Free energy of a spin-1/2 Heisenberg cluster on an antiprism over a 5-gon

Quantum spins a, b, c, d, e, f, g, h, i, j of size 1/2 have H = ΣJ S·S′ = a·b + a·j + b·c + c·d + d·e + e·f + f·g + g·h + h·i + i·j + 2 (a·c + a·i + b·d + b·j + c·e + d·f + e·g + f·h + g·i + h·j). With ħ and Boltzmann's constant 1, bound F = −T ln Z at T = 2.

Bounds are rounded outwards (lower ones down, upper ones up), and the gaps between them come from the printed numbers.

There are 2¹⁰ = 1024 states. With X = S(S + 1) = 3/4, the means mₙ of Hⁿ over them are m₁ = 0, m₂ = ΣJ²XX′/3 = (10×(3/4)² + 10×4×(3/4)²)/3 = 75/8 and, with ten triangles, m₃ = (2/3)ΣΠ(JX) − ΣJ³XX′/6 = (2/3)(10×27/32) − (405/8)/6 = −45/16. Exact integer traces give the next ones as 465/2, −6255/32, 554565/64, −3095715/256.

Adding angular momenta, b·(a + c) ≥ −1, 2 c·(a + e) ≥ −2, 2 i·(a + g) ≥ −2, j·(a + i) ≥ −1, 2 d·(b + f) ≥ −2, 2 b·j ≥ −3/2, d·(c + e) ≥ −1, f·(e + g) ≥ −1, 2 e·g ≥ −3/2, 2 h·(f + j) ≥ −2 and h·(g + i) ≥ −1, so H ≥ −16. Parallel spins give the ceiling 15/2.

Z/1024 is the mean over the spectrum of φ(x) = exp(−(1/2)x), whose derivatives alternate in sign. A Gauss, Radau or Lobatto rule replaces the spectrum by a few weighted nodes with the same first K moments. It fixes none, one or both of those two ends as nodes, and the others are the roots of an orthogonal polynomial. By Hermite's remainder it overestimates Z if it has a node at −16, and otherwise underestimates it.
K = 2: Radau gives (75/2123) φ(−16) + 0.9647 φ(75/128) ≈ 105.31 + 0.72, so F ≥ −23.191.
   Radau gives (6/7) φ(−5/4) + (1/7) φ(15/2) ≈ 1.6014 + 0.0034, so F ≤ −14.808.
K = 3: Lobatto gives 0.011575 φ(−16) + 0.8820 φ(−41/59) + 0.1064 φ(15/2) ≈ 34.50 + 1.25 + 0.003, so F ≥ −21.017.
   Gauss, from the roots of 40x² + 12x − 375, gives 0.4755 φ((−3 − √3759)/20) + 0.5245 φ((−3 + √3759)/20) ≈ 2.374 + 0.122, so F ≤ −15.692.
K = 4: Radau, from the roots of 38692x² − 27650x − 339735, gives 0.0022985 φ(−16) + 0.55241 φ(−2.6273) + 0.4453 φ(3.342) ≈ 6.852 + 2.055 + 0.084, so F ≥ −18.256.
   Radau, from the roots of 524x² + 1384x − 3379, gives 0.3131 φ(−4.183) + 0.6449 φ(1.542) + 0.04204 φ(15/2) ≈ 2.535 + 0.298 + 0.001, so F ≤ −15.946.
K = 5: Lobatto, from the roots of 434484x² + 745864x − 3080909, gives 0.0007396 φ(−16) + 0.3782 φ(−3.656) + 0.5869 φ(1.939) + 0.03418 φ(15/2) ≈ 2.205 + 2.353 + 0.223 + 0.001, so F ≥ −16.993.
   Gauss, from the roots of x³ + 0.6911x² − 24.59x − 3.666, gives 0.17108 φ(−5.246) + 0.61857 φ(−0.1486) + 0.21035 φ(4.703) ≈ 2.357 + 0.666 + 0.020, so F ≤ −16.088.
K = 6: Radau, from the roots of x³ − 0.6541640x² − 23.63135x + 8.145545, gives 0.000206267 φ(−16) + 0.223492 φ(−4.71914) + 0.607408 φ(0.343143) + 0.1689 φ(5.030) ≈ 0.61487 + 2.36598 + 0.51164 + 0.01366, so F ≥ −16.372.
   Radau, from the roots of x³ + 4.2285911x² − 15.249294x − 26.477881, gives 0.09851319 φ(−6.029405) + 0.5173629 φ(−1.380424) + 0.3641722 φ(3.181238) + 0.01995172 φ(15/2) ≈ 2.008 + 1.032 + 0.074 + 0.0005, so F ≤ −16.135.

Twenty traces took 1 s. Gaps are relative to −T ln 1024 − F, which is 2.29 at the last row's midpoint, and K = 11 is skipped.
K | F ≥ | F ≤ | gap
6 | −16.372 | −16.135 | 10%
7 | −16.200 | −16.148 | 2.3%
8 | −16.165 | −16.152 | 0.57%
9 | −16.1553 | −16.1535 | 0.079%
10 | −16.15406 | −16.15372 | 0.015%
12 | −16.1537552 | −16.1537482 | 0.00031%
13 | −16.15374937 | −16.15374872 | 2.8×10⁻⁵%
For the lower bound at K = 6, the bond-by-bond floor −45/2 gives −17.021, and the floor −8.61 from a certified diagonalization gives −16.181.

The susceptibility has χT = tr M²e^(−H/T)/Z, with M = ΣSᶻ. The same rules bound that trace, on the spectrum weighted by M², and it is divided by the opposite bound on Z. The mean of M² over all states is ΣX/3 = 5/2, that of M²H is (2/9)ΣJXX′ = 15/4, and higher powers of H give 455/16, 795/8, 25635/32, 30255/8. With K = 12:
T | F ≥ | F ≤ | χT ≥ | χT ≤
8 | −56.043 | −56.042 | 2.069 | 2.070
4 | −28.906 | −28.905 | 1.713 | 1.714
2 | −16.154 | −16.153 | 1.191 | 1.192
1 | −10.96 | −10.94 | 0.65 | 0.68
1/2 | −11.42 | −9.18 | 0.004 | no useful bound